At which order in the interaction does each density-matrix bound fail? BNC, (4e, 6o)

The model geometry is linear, with these bond lengths in Å: B–N 1.42; C–N 1.19. H is the Coulomb Hamiltonian of 4 electrons in the 6 active orbitals of a ¹A₁ CASSCF/def2-TZVP solution, with 7 inner orbitals (7 a₁) kept full. The orbitals listed are the canonical Hartree–Fock orbitals of this H. This finite model is defined by its integrals in double precision, and its lower bounds say nothing about the continuum.

Orbitals (C2v labels; main atomic weights; outer means beyond the valence shells):
1 (b₁), 2 (b₂): π(B–N, C–N); N 2p 67%, C 2p 26%
3 (b₁), 4 (b₂): mixed π; C 2p 63%, N 2p 16%, non-valence 10%
5 (b₁), 6 (b₂): partly outer N pπ

The determinant Φ with occupations |220000⟩ lies at −116.9414 hartree. E is H's lowest singlet eigenvalue, in millihartree (mEh) from there, and −E will be called the correlation energy. Now let F be Φ's Fock operator and H(λ) = F + λ(H − F), with integrals again in double precision. E(λ) is its lowest singlet eigenvalue minus ⟨Φ|H(λ)|Φ⟩. How do the lower bounds on E(λ)/λ² depend on λ?

Energy bounds are rounded outwards (lower ones down, upper ones up). The gaps and percentages that follow come from the printed numbers.

⟨H⟩ is linear in the one- and two-electron density matrices (the moments), so its minimum under conditions that every state obeys is a lower bound, here certified in interval arithmetic. The minimizing moments are called the optimum. With annihilators a, occupations n = a†a and their total N, ⟨B†B⟩ ≥ 0 for any linear combination B of monomials aa (D), a†a† (Q) or a†a (G). For aaa (T1) or a†aa (T2), the three-electron terms cancel in ⟨B†B + BB†⟩ ≥ 0. The moments are spin-invariant, and obey the sum rules ⟨X(N − 4)⟩ = ⟨XS_z⟩ = 0 for X = 1 or a†a.

The orbital energies are −567, −567, 212, 212, 631, 631 mEh. As λ → 0, E/λ² tends to the MP2 energy. In it, moving electrons i,j → a,b gives −c(x² + y² − xy)/Δ, with the repulsion integrals x = (i,a|j,b) and y = (i,b|j,a), the rise Δ in orbital energies, and c = 1, 2 or 4 orderings of the indices. The largest terms are:
1,2 → 3,4: (1,3|2,4) = 95 and (1,4|2,3) = 11, so −4×(95² + 11² − 95×11)/1558 = −20.8
1,2 → 5,6: (1,5|2,6) = 91 and (1,6|2,5) = 11, so −4×(91² + 11² − 91×11)/2396 = −12.4
1,1 → 3,3: (1,3|1,3) = 118, so −118²/1558 = −8.9
2,2 → 4,4: (2,4|2,4) = 118, so −118²/1558 = −8.9
1,1 → 5,5: (1,5|1,5) = 113, so −113²/2396 = −5.3
2,2 → 6,6: (2,6|2,6) = 113, so −113²/2396 = −5.3
1,2 → 3,6: (1,3|2,6) = 25 and (1,6|2,3) = 3, so −4×(25² + 3² − 25×3)/1977 = −1.1
From unrounded integrals, all terms add up to −65.99 (uncertified).

Bounds on E/λ², from above by the numerically exact full-CI state Ψ, with each gap as a share of that correlation energy. Pauli caps each spin orbital at one electron, and – was not solved.
λ | weight of Φ | upper | D+Pauli | DQ | DG | DQG | DQG+T1 | DQG+T1+T2
1/32 | 0.99996 | −66.2829 | −1579 (2282%) | −194.9 (194%) | −67.336 (1.6%) | −66.579 (0.45%) | −66.3221 (0.059%) | –
1/16 | 0.99985 | −66.5825 | −881 (1223%) | −196.5 (195%) | −67.650 (1.6%) | −66.884 (0.45%) | −66.6275 (0.068%) | –
1/8 | 0.9994 | −67.1983 | −535 (696%) | −199.9 (197%) | −68.304 (1.6%) | −67.520 (0.48%) | −67.2646 (0.099%) | −67.1988 (0.00074%)
1/4 | 0.9975 | −68.4990 | −366 (434%) | −206.9 (202%) | −69.722 (1.8%) | −68.903 (0.59%) | −68.6493 (0.22%) | −68.5022 (0.0047%)
1/2 | 0.9892 | −71.4046 | −293 (310%) | −221.9 (211%) | −73.041 (2.3%) | −72.177 (1.1%) | −71.908 (0.70%) | −71.4317 (0.038%)
1 | 0.947 | −78.710 | −282 (258%) | −255.9 (225%) | −82.13 (4.3%) | −81.38 (3.4%) | −80.90 (2.8%) | −78.999 (0.37%)
2 | 0.555 | −105.28 | −350 (232%) | −350 (232%) | −123.15 (17%) | −121.09 (15%) | −120.41 (14%) | −114.90 (9.1%)
−1/2 | 0.9919 | −61.9331 | −371 (499%) | −170.2 (175%) | −63.115 (1.9%) | −62.523 (0.95%) | −62.275 (0.55%) | −61.9419 (0.014%)
−1 | 0.970 | −58.8965 | −261 (343%) | −151.6 (157%) | −60.632 (2.9%) | −60.241 (2.3%) | −59.962 (1.8%) | −58.9542 (0.098%)
seconds at λ = 1 | – | – | 0.02 | 0.03 | 0.05 | 0.05 | 0.07 | 0.4

If a gap in E goes as λᵖ, then doubling λ multiplies the gap in E/λ² by 2ᵖ⁻².
conditions | λ | p
D+Pauli | 1/32 to 1/16 | 2 + log₂(814.4175/1512.7171) = 1.1
DQ | 1/32 to 1/16 | 2 + log₂(129.9175/128.6171) = 2.0
DG | 1/32 to 1/16 | 2 + log₂(1.0675/1.0531) = 2.0
DQG | 1/32 to 1/16 | 2 + log₂(0.3015/0.2961) = 2.0
DQG+T1 | 1/32 to 1/16 | 2 + log₂(0.0450/0.0392) = 2.2
DQG+T1+T2 | 1/4 to 1/2 | 2 + log₂(0.0271/0.0032) = 5.1
To judge by these couplings: D+Pauli fails already at first order; DQ, DG, DQG and DQG+T1 get the second-order (MP2) term wrong; DQG+T1+T2 has an error that falls much faster than λ².

An eigenvalue is the least value of a condition's mean square over B with coefficients of norm 1. These are uncertified, like the moments below (– if above −10⁻⁵).
λ | 1/8 | 1/4 | 1/2 | 1 | 2 | −1/2 | −1
G at the DQ optimum | −0.0058 | −0.024 | −0.11 | −0.42 | −1.0 | −0.060 | −0.17
T1 at the DQG optimum | – | −0.00004 | −0.00023 | −0.0013 | −0.021 | −0.00009 | −0.00036
T2 at the DQG optimum | −0.00002 | −0.00006 | −0.00032 | −0.0019 | −0.053 | −0.00014 | −0.00066

At λ = 1/4, the DQ optimum violates G, for example on orbitals 1, 2 [π(B–N, C–N)] and 3, 4 [mixed π]. Take B₁ = a†₃↓a₁↓, B₂ = a†₄↑a₂↑ and B₃ = a†₁↑a₃↑.
rounded mean of | Ψ | DQ
B₁†B₁ = n₁↓(1−n₃↓) = n₁↓ − n₁↓n₃↓ | 0.9988 | 0.9962
B₂†B₂ = n₂↑(1−n₄↑) = n₂↑ − n₂↑n₄↑ | 0.9988 | 0.9962
B₃†B₃ = (1−n₁↑)n₃↑ = n₃↑ − n₁↑n₃↑ | 0.0009 | 0.0027
B₁†B₂ = a†₁↓a₃↓a†₄↑a₂↑ = −a†₁↓a†₄↑a₃↓a₂↑ | 0.0006 | 0.0000
B₁†B₃ = a†₁↓a₃↓a†₁↑a₃↑ = a†₁↑a†₁↓a₃↓a₃↑ | −0.0199 | −0.0521
B₂†B₃ = a†₂↑a₄↑a†₁↑a₃↑ = a†₁↑a†₂↑a₄↑a₃↑ | −0.0136 | −0.0509
For B = B₁ + B₂ + 14B₃, the last column gives ⟨B†B⟩ = 0.9962 + 0.9962 + 196×0.0027 + 2×0.0000 − 28×0.0521 − 28×0.0509 = −0.3624, against 1.2372 in Ψ.

At λ = 1/4, the DQG optimum violates T1, for example on orbitals 1, 2 [π(B–N, C–N)], 3, 4 [mixed π] and 5 [partly outer N pπ]. Take B₁ = a₅↓a₅↑a₃↑, B₂ = a₅↑a₃↓a₃↑, B₃ = a₄↓a₂↑a₁↑ and B₄ = a₃↑a₁↓a₁↑, with {B₁†, B₃} = {B₂†, B₃} = 0 (braces are anticommutators).
rounded mean of | Ψ | DQG
{B₁†, B₁} = n₃↑n₅↑n₅↓ + (1−n₃↑)(1−n₅↑)(1−n₅↓) = 1 − n₃↑ − n₅↑ − n₅↓ + n₃↑n₅↑ + n₃↑n₅↓ + n₅↑n₅↓ | 0.998577 | 0.998602
{B₂†, B₂} = n₃↑n₃↓n₅↑ + (1−n₃↑)(1−n₃↓)(1−n₅↑) | 0.998308 | 0.998316
{B₃†, B₃} = n₁↑n₂↑n₄↓ + (1−n₁↑)(1−n₂↑)(1−n₄↓) | 0.000466 | 0.000466
{B₄†, B₄} = n₁↑n₁↓n₃↑ + (1−n₁↑)(1−n₁↓)(1−n₃↑) | 0.000180 | 0.000189
{B₁†, B₂} = −[n₃↑n₅↑ − (1−n₃↑)(1−n₅↑)]a†₅↓a₃↓ = (1 − n₃↑ − n₅↑)a†₅↓a₃↓ | 0.000143 | 0.000138
{B₁†, B₄} = [n₃↑ + (1−n₃↑)]a†₅↑a†₅↓a₁↓a₁↑ = a†₅↑a†₅↓a₁↓a₁↑ | −0.012315 | −0.013081
{B₂†, B₄} = [n₃↑ + (1−n₃↑)]a†₃↓a†₅↑a₁↓a₁↑ = a†₃↓a†₅↑a₁↓a₁↑ | 0.004123 | 0.004024
{B₃†, B₄} = [n₁↑ + (1−n₁↑)]a†₂↑a†₄↓a₃↑a₁↓ = a†₂↑a†₄↓a₃↑a₁↓ | 0.000058 | 0.000067
For B = 3B₁ − B₂ − 29B₃ + 205B₄, the last column gives ⟨B†B + BB†⟩ = 9×0.998602 + 0.998316 + 841×0.000466 + 42025×0.000189 − 6×0.000138 − 1230×0.013081 − 410×0.004024 − 11890×0.000067 = −0.216563, against 0.413549 in Ψ.

At λ = 1/4, the DQG optimum violates T2, for example on orbitals 1, 2 [π(B–N, C–N)], 3, 4 [mixed π] and 5, 6 [partly outer N pπ]. Take B₁ = a†₄↓a₃↑a₂↑, B₂ = a†₂↓a₂↑a₁↑ and B₃ = a†₆↓a₅↑a₂↑.
rounded mean of | Ψ | DQG
{B₁†, B₁} = n₂↑n₃↑(1−n₄↓) + (1−n₂↑)(1−n₃↑)n₄↓ = n₄↓ + n₂↑n₃↑ − n₂↑n₄↓ − n₃↑n₄↓ | 0.000840 | 0.000826
{B₂†, B₂} = n₁↑n₂↑(1−n₂↓) + (1−n₁↑)(1−n₂↑)n₂↓ | 0.000545 | 0.000513
{B₃†, B₃} = n₂↑n₅↑(1−n₆↓) + (1−n₂↑)(1−n₅↑)n₆↓ | 0.000348 | 0.000371
{B₁†, B₂} = −[n₂↑ + (1−n₂↑)]a†₂↓a†₃↑a₄↓a₁↑ = −a†₂↓a†₃↑a₄↓a₁↑ | 0.000566 | 0.000571
{B₁†, B₃} = [n₂↑ + (1−n₂↑)]a†₃↑a†₆↓a₅↑a₄↓ = a†₃↑a†₆↓a₅↑a₄↓ | −0.000011 | −0.000012
{B₂†, B₃} = −[n₂↑ + (1−n₂↑)]a†₁↑a†₆↓a₅↑a₂↓ = −a†₁↑a†₆↓a₅↑a₂↓ | 0.000231 | 0.000237
For B = 2B₁ − 3B₂ + 2B₃, the last column gives ⟨B†B + BB†⟩ = 4×0.000826 + 9×0.000513 + 4×0.000371 − 12×0.000571 − 8×0.000012 − 12×0.000237 = −0.000387, against 0.000005 in Ψ.

At λ = 2, the DQ optimum violates G, for example on orbitals 1, 2 [π(B–N, C–N)] and 3, 4 [mixed π]. Take B₁ = a†₂↓a₄↓ and B₂ = a†₁↑a₃↑.
rounded mean of | Ψ | DQ
B₁†B₁ = (1−n₂↓)n₄↓ = n₄↓ − n₂↓n₄↓ | 0.159 | 0.244
B₂†B₂ = (1−n₁↑)n₃↑ = n₃↑ − n₁↑n₃↑ | 0.159 | 0.244
B₁†B₂ = a†₄↓a₂↓a†₁↑a₃↑ = −a†₁↑a†₄↓a₃↑a₂↓ | −0.017 | −0.708
In the last column the cross term's size exceeds the Cauchy–Schwarz limit √(0.244×0.244) = 0.244. For B = B₁ + B₂, ⟨B†B⟩ = 0.244 + 0.244 − 2×0.708 = −0.928, against 0.284 in Ψ.

The DQ gap is 52 times the DG gap with repulsion (λ = 1), and 53 times it with attraction (λ = −1).